Which excitation classes a density-matrix bound needs: cyclotrisilane (Si₃H₆) with Si1–H1 at 2.1 Å, (6e, 6o)

The model geometry is D3h, with these bond lengths in Å: Si1–Si2, Si1–Si3, Si2–Si3 2.34; Si1–H1, Si1–H2, Si2–H3, Si2–H4, Si3–H5, Si3–H6 1.47. Angle: H1–Si1–Si2 122°. Dihedral: Si3–Si1–Si2–H3 about −111°. From there Si1–H1 is set to 2.1 Å, the pieces moving rigidly. H is the Coulomb Hamiltonian of 6 electrons in the 6 natural orbitals of a ¹A′ CASSCF/6-31G solution, with 21 inner orbitals (13 a′, 8 a″) kept full. This finite model is defined by its integrals in double precision, and its lower bounds say nothing about the continuum.

Orbitals (Cs labels; main atomic weights):
1 (a′): σ(Si2–H3, Si3–H6); H3/H6 1s 49%, Si2/Si3 3p 42%
2 (a″): σ(Si2–H3, Si3–H6); H3/H6 1s 52%, Si2/Si3 3p 35%
3 (a′): σ(Si1–H1); H1 1s 52%, Si1 3p 38%
4 (a′): σ*(Si1–H1); H1 1s 47%, Si1 3p 36%
5 (a′): σ*(Si2–H3, Si3–H6); H3/H6 1s 46%, Si2/Si3 3p 34%
6 (a″): σ*(Si2–H3, Si3–H6); H3/H6 1s 44%, Si2/Si3 3p 31%

The determinant Φ with occupations |222000⟩ lies at −869.9989 hartree. E is H's lowest singlet eigenvalue, in millihartree (mEh) from there, and −E will be called the correlation energy. If operators are sorted by whether each index is filled or empty in Φ, which classes tighten the lower bound?

Energy bounds are rounded outwards (lower ones down, upper ones up). The gaps and percentages that follow come from the printed numbers.

⟨H⟩ is linear in the one- and two-electron density matrices (the moments), so its minimum under conditions that every state obeys is a lower bound, here certified in interval arithmetic. The minimizing moments are called the optimum. With annihilators a, occupations n = a†a and their total N, ⟨B†B⟩ ≥ 0 for any linear combination B of monomials aa (D), a†a† (Q) or a†a (G). For aaa (T1) or a†aa (T2), the three-electron terms cancel in ⟨B†B + BB†⟩ ≥ 0. The moments are spin-invariant, and obey the sum rules ⟨X(N − 6)⟩ = ⟨XS_z⟩ = 0 for X = 1 or a†a.

Full CI (95 ¹A′ functions) gives a state Ψ with the leading weights |222000⟩ 0.928, |220200⟩ 0.048, |112011⟩ 0.010, |202020⟩ 0.0029, |022020⟩ 0.0029, |202002⟩ 0.0026 and occupations 1.978, 1.976, 1.900, 0.100, 0.024, 0.021. Ψ proves E ≤ −61.7336 and is numerically exact, so a lower bound's gap to that is its own slack. DQG gives E ≥ −61.8256 in 0.2 s, a gap of 0.0920 mEh, or 0.15% of the correlation energy.

Write o for an annihilator on the filled orbitals 1, 2 and 3, and v for one on the empty 4, 5 and 6. The column Φ has ⟨B†B⟩, or ⟨B†B + BB†⟩, in Φ for a monomial B on distinct spin orbitals. Moments are uncertified. Barring one class of monomials from the B of DQG gives:
class | monomials | Φ | E ≥ without it | factor on the gap
oo (D) | C(6,2) = 15 | 1 | −62.020 | ×3.11
ov (D) | 6×6 = 36 | 0 | −61.988 | ×2.77
vv (D) | C(6,2) = 15 | 0 | −62.071 | ×3.67
o†o† (Q) | C(6,2) = 15 | 0 | −61.951 | ×2.36
o†v† (Q) | 6×6 = 36 | 0 | −61.8816 | ×1.61
v†v† (Q) | C(6,2) = 15 | 1 | −61.939 | ×2.23
o†o (G) | 6×6 = 36 | 0 | −62.404 | ×7.29
o†v (G) | 6×6 = 36 | 0 | −73.56 | ×129
v†o (G) | 6×6 = 36 | 1 | −73.55 | ×128
v†v (G) | 6×6 = 36 | 0 | −62.376 | ×6.98

Without vv, the optimum violates D, for example on orbitals 3 [σ(Si1–H1)], 4 [σ*(Si1–H1)] and 6 [σ*(Si2–H3, Si3–H6)]. Take B₁ = a₆↓a₆↑ and B₂ = a₄↓a₃↑.
rounded mean of | Ψ | optimum
B₁†B₁ = n₆↑n₆↓ | 0.005 | 0.003
B₂†B₂ = n₃↑n₄↓ | 0.000 | 0.001
B₁†B₂ = a†₆↑a†₆↓a₄↓a₃↑ | 0.000 | −0.007
In the last column the cross term's size exceeds the Cauchy–Schwarz limit √(0.003×0.001) = 0.002. For B = B₁ + B₂, ⟨B†B⟩ = 0.003 + 0.001 − 2×0.007 = −0.010, against 0.005 in Ψ.

Without o†o†, the optimum violates Q, for example on orbitals 2 [σ(Si2–H3, Si3–H6)], 3 [σ(Si1–H1)] and 4 [σ*(Si1–H1)]. Take B₁ = a†₄↑a†₄↓, B₂ = a†₃↑a†₃↓ and B₃ = a†₂↑a†₂↓.
rounded mean of | Ψ | optimum
B₁†B₁ = (1−n₄↑)(1−n₄↓) = 1 − n₄↑ − n₄↓ + n₄↑n₄↓ | 0.949 | 0.949
B₂†B₂ = (1−n₃↑)(1−n₃↓) = 1 − n₃↑ − n₃↓ + n₃↑n₃↓ | 0.050 | 0.050
B₃†B₃ = (1−n₂↑)(1−n₂↓) = 1 − n₂↑ − n₂↓ + n₂↑n₂↓ | 0.006 | 0.003
B₁†B₂ = a₄↓a₄↑a†₃↑a†₃↓ = a†₃↑a†₃↓a₄↓a₄↑ | −0.217 | −0.217
B₁†B₃ = a₄↓a₄↑a†₂↑a†₂↓ = a†₂↑a†₂↓a₄↓a₄↑ | −0.002 | −0.012
B₂†B₃ = a₃↓a₃↑a†₂↑a†₂↓ = a†₂↑a†₂↓a₃↓a₃↑ | 0.000 | −0.015
For B = B₁ + 3B₂ + 3B₃, the last column gives ⟨B†B⟩ = 0.949 + 9×0.050 + 9×0.003 − 6×0.217 − 6×0.012 − 18×0.015 = −0.218, against 0.139 in Ψ.

Without o†v, the optimum violates G, for example on orbitals 1 [σ(Si2–H3, Si3–H6)], 3 [σ(Si1–H1)], 4 [σ*(Si1–H1)] and 5 [σ*(Si2–H3, Si3–H6)]. Take B₁ = a†₄↑a₃↑, B₂ = a†₃↓a₄↓ and B₃ = a†₁↑a₅↑.
rounded mean of | Ψ | optimum
B₁†B₁ = n₃↑(1−n₄↑) = n₃↑ − n₃↑n₄↑ | 0.950 | 0.950
B₂†B₂ = (1−n₃↓)n₄↓ = n₄↓ − n₃↓n₄↓ | 0.050 | 0.050
B₃†B₃ = (1−n₁↑)n₅↑ = n₅↑ − n₁↑n₅↑ | 0.006 | 0.016
B₁†B₂ = a†₃↑a₄↑a†₃↓a₄↓ = a†₃↑a†₃↓a₄↓a₄↑ | −0.217 | −0.216
B₁†B₃ = a†₃↑a₄↑a†₁↑a₅↑ = −a†₁↑a†₃↑a₅↑a₄↑ | −0.003 | −0.119
B₂†B₃ = a†₄↓a₃↓a†₁↑a₅↑ = −a†₁↑a†₄↓a₅↑a₃↓ | 0.001 | −0.004
For B = B₁ + 2B₂ + 2B₃, the last column gives ⟨B†B⟩ = 0.950 + 4×0.050 + 4×0.016 − 4×0.216 − 4×0.119 − 8×0.004 = −0.158, against 0.302 in Ψ.

Now add one three-index class to DQG. An eigenvalue is the least value of a condition's mean square over B with coefficients of norm 1, here at the DQG optimum (– if above −10⁻⁵).
class | monomials | Φ | eigenvalue | E ≥ | gap closed
ooo (T1) | C(6,3) = 20 | 1 | – | −61.8256 | 0%
oov (T1) | C(6,2)×6 = 90 | 0 | −0.00033 | −61.8030 | 25%
ovv (T1) | 6×C(6,2) = 90 | 0 | −0.00032 | −61.7990 | 29%
vvv (T1) | C(6,3) = 20 | 1 | – | −61.8256 | 0%
o†oo (T2) | 6×C(6,2) = 90 | 0 | −0.00011 | −61.8253 | 0.3%
o†ov (T2) | 6×6×6 = 216 | 0 | −0.00024 | −61.8018 | 26%
o†vv (T2) | 6×C(6,2) = 90 | 1 | – | −61.8256 | 0%
v†oo (T2) | 6×C(6,2) = 90 | 1 | – | −61.8256 | 0%
v†ov (T2) | 6×6×6 = 216 | 0 | −0.00030 | −61.7996 | 28%
v†vv (T2) | 6×C(6,2) = 90 | 0 | −0.00012 | −61.8252 | 0.4%

Within ovv, the DQG optimum violates T1, for example on orbitals 3 [σ(Si1–H1)], 4 [σ*(Si1–H1)] and 5 [σ*(Si2–H3, Si3–H6)]. For B = a₅↑a₄↑a₃↓ (braces are anticommutators), {B†, B} = n₃↓n₄↑n₅↑ + (1−n₃↓)(1−n₄↑)(1−n₅↑) = 1 − n₃↓ − n₄↑ − n₅↑ + n₃↓n₄↑ + n₃↓n₅↑ + n₄↑n₅↑ has the mean 0.00007 in Ψ, but −0.00013 in that optimum. Alone, this inequality gives E ≥ −61.8253, closing 0.3% of the gap.

Two classes in the same B also bring their cross terms. The best six of the 21 pairs within T1 or T2:
pair | their separate shares | E ≥ | gap closed
oov with ovv | 25% and 29% | −61.7766 | 53%
o†ov with v†ov | 26% and 28% | −61.7785 | 51%
o†vv with v†ov | 0% and 28% | −61.7787 | 51%
ovv with ooo | 29% and 0% | −61.7860 | 43%
oov with vvv | 25% and 0% | −61.7867 | 42%
o†ov with v†vv | 26% and 0.4% | −61.7872 | 42%

Across oov and ovv, the DQG optimum violates T1, for example on orbitals 1, 2 [σ(Si2–H3, Si3–H6)], 4 [σ*(Si1–H1)] and 5, 6 [σ*(Si2–H3, Si3–H6)]. Take B₁ = a₄↑a₂↑a₁↑, B₂ = a₆↑a₄↑a₁↑ and B₃ = a₅↑a₄↑a₂↑.
rounded mean of | Ψ | DQG
{B₁†, B₁} = n₁↑n₂↑n₄↑ + (1−n₁↑)(1−n₂↑)(1−n₄↑) = 1 − n₁↑ − n₂↑ − n₄↑ + n₁↑n₂↑ + n₁↑n₄↑ + n₂↑n₄↑ | 0.04860 | 0.04932
{B₂†, B₂} = n₁↑n₄↑n₆↑ + (1−n₁↑)(1−n₄↑)(1−n₆↑) | 0.00599 | 0.00614
{B₃†, B₃} = n₂↑n₄↑n₅↑ + (1−n₂↑)(1−n₄↑)(1−n₅↑) | 0.00573 | 0.00582
{B₁†, B₂} = −[n₁↑n₄↑ − (1−n₁↑)(1−n₄↑)]a†₂↑a₆↑ = (1 − n₁↑ − n₄↑)a†₂↑a₆↑ | −0.00003 | 0.00167
{B₁†, B₃} = [n₂↑n₄↑ − (1−n₂↑)(1−n₄↑)]a†₁↑a₅↑ = −(1 − n₂↑ − n₄↑)a†₁↑a₅↑ | −0.00007 | −0.00188
{B₂†, B₃} = [n₄↑ + (1−n₄↑)]a†₁↑a†₆↑a₅↑a₂↑ = a†₁↑a†₆↑a₅↑a₂↑ | 0.00586 | 0.00598
For B = B₁ − 9B₂ + 9B₃, the last column gives ⟨B†B + BB†⟩ = 0.04932 + 81×0.00614 + 81×0.00582 − 18×0.00167 − 18×0.00188 − 162×0.00598 = −0.01458, against 0.04788 in Ψ. Alone, this 3×3 block gives E ≥ −61.8234, closing 2.4% of the gap.

Across o†ov and v†ov, the DQG optimum violates T2, for example on orbitals 1, 2 [σ(Si2–H3, Si3–H6)], 3 [σ(Si1–H1)] and 5, 6 [σ*(Si2–H3, Si3–H6)]. Take B₁ = n₂↓a₆↑, B₂ = n₃↑a₆↑, B₃ = a†₅↓a₆↑a₁↓ and B₄ = a†₆↓a₆↑a₂↓.
rounded mean of | Ψ | DQG
{B₁†, B₁} = n₂↓n₆↑ + n₂↓(1−n₆↑) = n₂↓ | 0.98813 | 0.98821
{B₂†, B₂} = n₃↑n₆↑ + n₃↑(1−n₆↑) | 0.95019 | 0.95012
{B₃†, B₃} = n₁↓(1−n₅↓)n₆↑ + (1−n₁↓)n₅↓(1−n₆↑) | 0.00608 | 0.00662
{B₄†, B₄} = n₂↓n₆↑(1−n₆↓) + (1−n₂↓)(1−n₆↑)n₆↓ | 0.00591 | 0.00538
{B₁†, B₂} = n₂↓n₃↑n₆↑ + n₂↓n₃↑(1−n₆↑) = n₂↓n₃↑ | 0.93895 | 0.93871
{B₁†, B₃} = −[n₂↓n₆↑ + n₂↓(1−n₆↑)]a†₅↓a₁↓ = −n₂↓a†₅↓a₁↓ | −0.00001 | 0.00002
{B₁†, B₄} = −(1 − n₆↑)a†₆↓a₂↓ | 0.00005 | 0.00011
{B₂†, B₃} = −[n₃↑n₆↑ + n₃↑(1−n₆↑)]a†₅↓a₁↓ = −n₃↑a†₅↓a₁↓ | −0.00008 | −0.00186
{B₂†, B₄} = −[n₃↑n₆↑ + n₃↑(1−n₆↑)]a†₆↓a₂↓ = −n₃↑a†₆↓a₂↓ | 0.00005 | −0.00156
{B₃†, B₄} = −[n₆↑ + (1−n₆↑)]a†₁↓a†₆↓a₅↓a₂↓ = −a†₁↓a†₆↓a₅↓a₂↓ | −0.00586 | −0.00598
For B = B₁ − B₂ − 11B₃ − 12B₄, the last column gives ⟨B†B + BB†⟩ = 0.98821 + 0.95012 + 121×0.00662 + 144×0.00538 − 2×0.93871 − 22×0.00002 − 24×0.00011 − 22×0.00186 − 24×0.00156 − 264×0.00598 = −0.02351, against 0.09856 in Ψ. Alone, this 4×4 block gives E ≥ −61.8249, closing 0.8% of the gap.

From the best pair, classes are added according to the eigenvalue that they expose at the last optimum.
added | eigenvalue | spin-adapted operators | E ≥ | gap over −E | DQG gap closed | seconds
oov, ovv | −0.00043 | 72 | −61.7766 | 0.070% | 53% | 0.3
ooo | −0.00007 | 81 | −61.7644 | 0.050% | 67% | 0.3
vvv | −0.00002 | 90 | −61.7554 | 0.035% | 76% | 0.3
o†ov | – | 171 | −61.7553 | 0.035% | 76% | 0.4
v†oo, v†vv | −0.00007 | 243 | −61.7510 | 0.028% | 81% | 0.5
v†ov | −0.00003 | 324 | −61.7389 | 0.0086% | 94% | 0.9
o†vv | – | 360 | −61.7364 | 0.0045% | 97% | 1
o†oo | – | 396 | −61.7342 | 0.00097% | 99.3% | 1.3

With 18% of the operators, oov and ovv bring 54% of what all of T1 and T2 bring.